Order of two Bloch levels at k = (0, 1, 0) in a base-centred monoclinic lattice with space group Cc

A particle in the infinite continuum has H = −∇² + V, with

V = 0.8 C₁ − 0.5 C₂ − 0.8 C₃
C₁ = cos x cos y
C₂ = cos(x − z) sin y
C₃ = sin 2y sin z

The coordinates are the phases bᵢ·r of the conventional cell's reciprocal basis, so ∇² = ∂x² + 0.5∂x∂z + 0.75∂y² + 2∂z², with energies in units of ħ²b₁²/2m. Reciprocal vectors G = (h, j, l) have integer entries with h + j even, and |G|² = h² + 0.5hl + 0.75j² + 2l².

At Bloch vector k = (0, 1, 0), sector A is odd under (x, y, z) → (x, −y, z + π). Sector B is even under (x, −y, z + π). Bound their lowest levels, E_A and E_B, and Δ = E_B − E_A.

Bounds and percentage ranges are rounded outwards (lower limits down, upper ones up), and each term in a sum's upper bound is rounded up. Percentages and bounds on Δ come from the printed numbers.

Term by term V ≥ −(0.8×1 + 0.5×1 + 0.8×1) = −2.1, and subdividing the cell proves V ≥ v = −1.53.

Sector A has symmetrized waves of kinetic energy 0.75, 2.5, 2.5, …, of which six are needed.

function | kinetic energy t | mean square
f₁ = sin y | 0.75 | 1/2
f₂ = cos(x − z) | 2.5 | 1/2
f₃ = cos y sin z | 2.75 | 1/4
f₄ = cos x sin 2y | 4 | 1/4
f₅ = cos(x − z) cos 2y | 5.5 | 1/4
f₆ = cos 3y sin z | 8.75 | 1/4

C₁f₁ = (1/2) f₄
C₂f₁ = (1/2) f₂ − (1/2) f₅
C₃f₁ = (1/2) f₃ − (1/2) f₆
Vf₁ = −0.25 f₂ − 0.4 f₃ + 0.4 f₄ + 0.25 f₅ + 0.4 f₆

So f₁ has energy θ = 0.75, and squared couplings (after normalization) w₂ = 0.25² = 0.0625, w₃ = 0.4²/2 = 0.08, w₄ = 0.4²/2 = 0.08, w₅ = 0.25²/2 = 0.03125 and w₆ = 0.4²/2 = 0.08. Orthogonal to f₁, H ≥ t + v ≥ 2.5 − 1.53 = 0.97. By the Schur complement, any E below 0.97 with Σ w/(t + v − E) ≤ θ − E is a lower bound. At E = 0.46 the sum is 0.0625/0.51 + 0.08/0.76 + 0.08/2.01 + 0.03125/3.51 + 0.08/6.76 ≤ 0.123 + 0.106 + 0.040 + 0.009 + 0.012 = 0.290, and θ − E = 0.29, so E_A ≥ 0.46. Temple's inequality, with variance Σw = 0.33375 and the second level at least 0.97, gives 0.75 − 0.33375/0.22 ≥ −0.77. V averages 0 in f₃, so f₁ + u f₃ has energy (0.75 − 0.4 u + 1.375 u²)/(1 + 0.5 u²), and u = 0.2 gives E_A ≤ 0.72.

Sector B starts at t = 0.75, 1, 1, …, of which six are needed.

function | t | mean square
g₁ = cos y | 0.75 | 1/2
g₂ = cos x | 1 | 1/2
g₃ = sin y sin z | 2.75 | 1/4
g₄ = cos x cos 2y | 4 | 1/4
g₅ = cos(x − z) sin 2y | 5.5 | 1/4
g₆ = sin 3y sin z | 8.75 | 1/4

C₁g₁ = (1/2) g₂ + (1/2) g₄
C₂g₁ = (1/2) g₅
C₃g₁ = (1/2) g₃ + (1/2) g₆
Vg₁ = 0.4 g₂ − 0.4 g₃ + 0.4 g₄ − 0.25 g₅ − 0.4 g₆

Here θ = 0.75, and w₂ = 0.4² = 0.16, w₃ = 0.4²/2 = 0.08, w₄ = 0.4²/2 = 0.08, w₅ = 0.25²/2 = 0.03125 and w₆ = 0.4²/2 = 0.08. E must stay below 1 − 1.53 = −0.53. At E = −0.66 the sum is 0.16/0.13 + 0.08/1.88 + 0.08/3.13 + 0.03125/4.63 + 0.08/7.88 ≤ 1.231 + 0.043 + 0.026 + 0.007 + 0.011 = 1.318, and θ − E = 1.41, so E_B ≥ −0.66. Temple fails, as −0.53 ≤ θ. V averages 0 in g₂, so g₁ + u g₂ has energy (0.75 + 0.8 u + u²)/(1 + u²), and u = −0.74 gives E_B ≤ 0.46.

So far −1.38 ≤ Δ ≤ 0, which leaves the order open. Now let P project on a sector's n functions of least kinetic energy, listed above or not. Ritz's upper bound ignores the rest. Schur's lower bound keeps the couplings to them, but lowers V to −1.53 among them. Aronszajn's lowers W = V + 1.53 ≥ 0 to WP(PWP)⁻¹PW, and also bounds the second level, which Temple's inequality needs.

sector | n | Ritz (upper) | Schur | Aronszajn | Temple | (upper − best lower)/splitting | time
A | 1 | 0.75 | 0.46 | 0.49 | −0.77 | 104% | 3 ms
A | 3 | 0.72 | 0.52 | 0.55 | 0.16 | 68% | 3 ms
A | 7 | 0.676 | 0.604 | 0.611 | 0.536 | 26% | 4 ms
A | 17 | 0.642 | 0.628 | 0.629 | 0.586 | 5.2% | 6 ms
A | 40 | 0.63126 | 0.63105 | 0.63105 | 0.62959 | 0.084% | 10 ms
A | 89 | 0.6310743 | 0.6310718 | 0.6310718 | 0.6310375 | 0.0010% | 20 ms
B | 1 | 0.75 | −0.66 | −0.55 | no bound | 519% | 4 ms
B | 3 | 0.46 | 0.31 | 0.33 | −0.26 | 52% | 4 ms
B | 7 | 0.415 | 0.368 | 0.371 | 0.033 | 18% | 5 ms
B | 16 | 0.3877 | 0.3788 | 0.3790 | 0.2732 | 3.5% | 6 ms
B | 36 | 0.38053 | 0.38034 | 0.38034 | 0.37614 | 0.076% | 8 ms
B | 85 | 0.3803647 | 0.3803608 | 0.3803608 | 0.3802100 | 0.0016% | 19 ms

Hence −0.2507135 ≤ Δ ≤ −0.2507071, and B is lower. Among all the levels at this k (uncertified), E_A is band 2 and E_B is band 1.

First-order perturbation theory gives Δ = 0, missing the splitting. Second order gives 0.75 − 0.0625/1.75 − 0.08/2 − 0.08/3.25 − 0.03125/4.75 − 0.08/8 ≈ 0.63309 for A, which is provably too high, by 0.80% to 0.81% of |Δ|. For B it gives 0.75 − 0.16/0.25 − 0.08/2 − 0.08/3.25 − 0.03125/4.75 − 0.08/8 ≈ 0.02881, which is provably too low, by about 140% of |Δ|.

Against E_A ≈ 0.6311, at n = 7 the Ritz value, 0.6751, is 0.0440 too high and the Schur bound, 0.6046, is 0.0265 too low. The omitted part of the state has mean kinetic energy 4.8 and mean potential −0.1 (uncertified), where the bound assumes −1.53. Giving every omitted function the least of their kinetic energies, 4, makes the Schur bound 0.5665, which multiplies its error by 2.4. Using the floor −2.1 instead makes the Schur bound 0.5804, which multiplies its error by 1.9.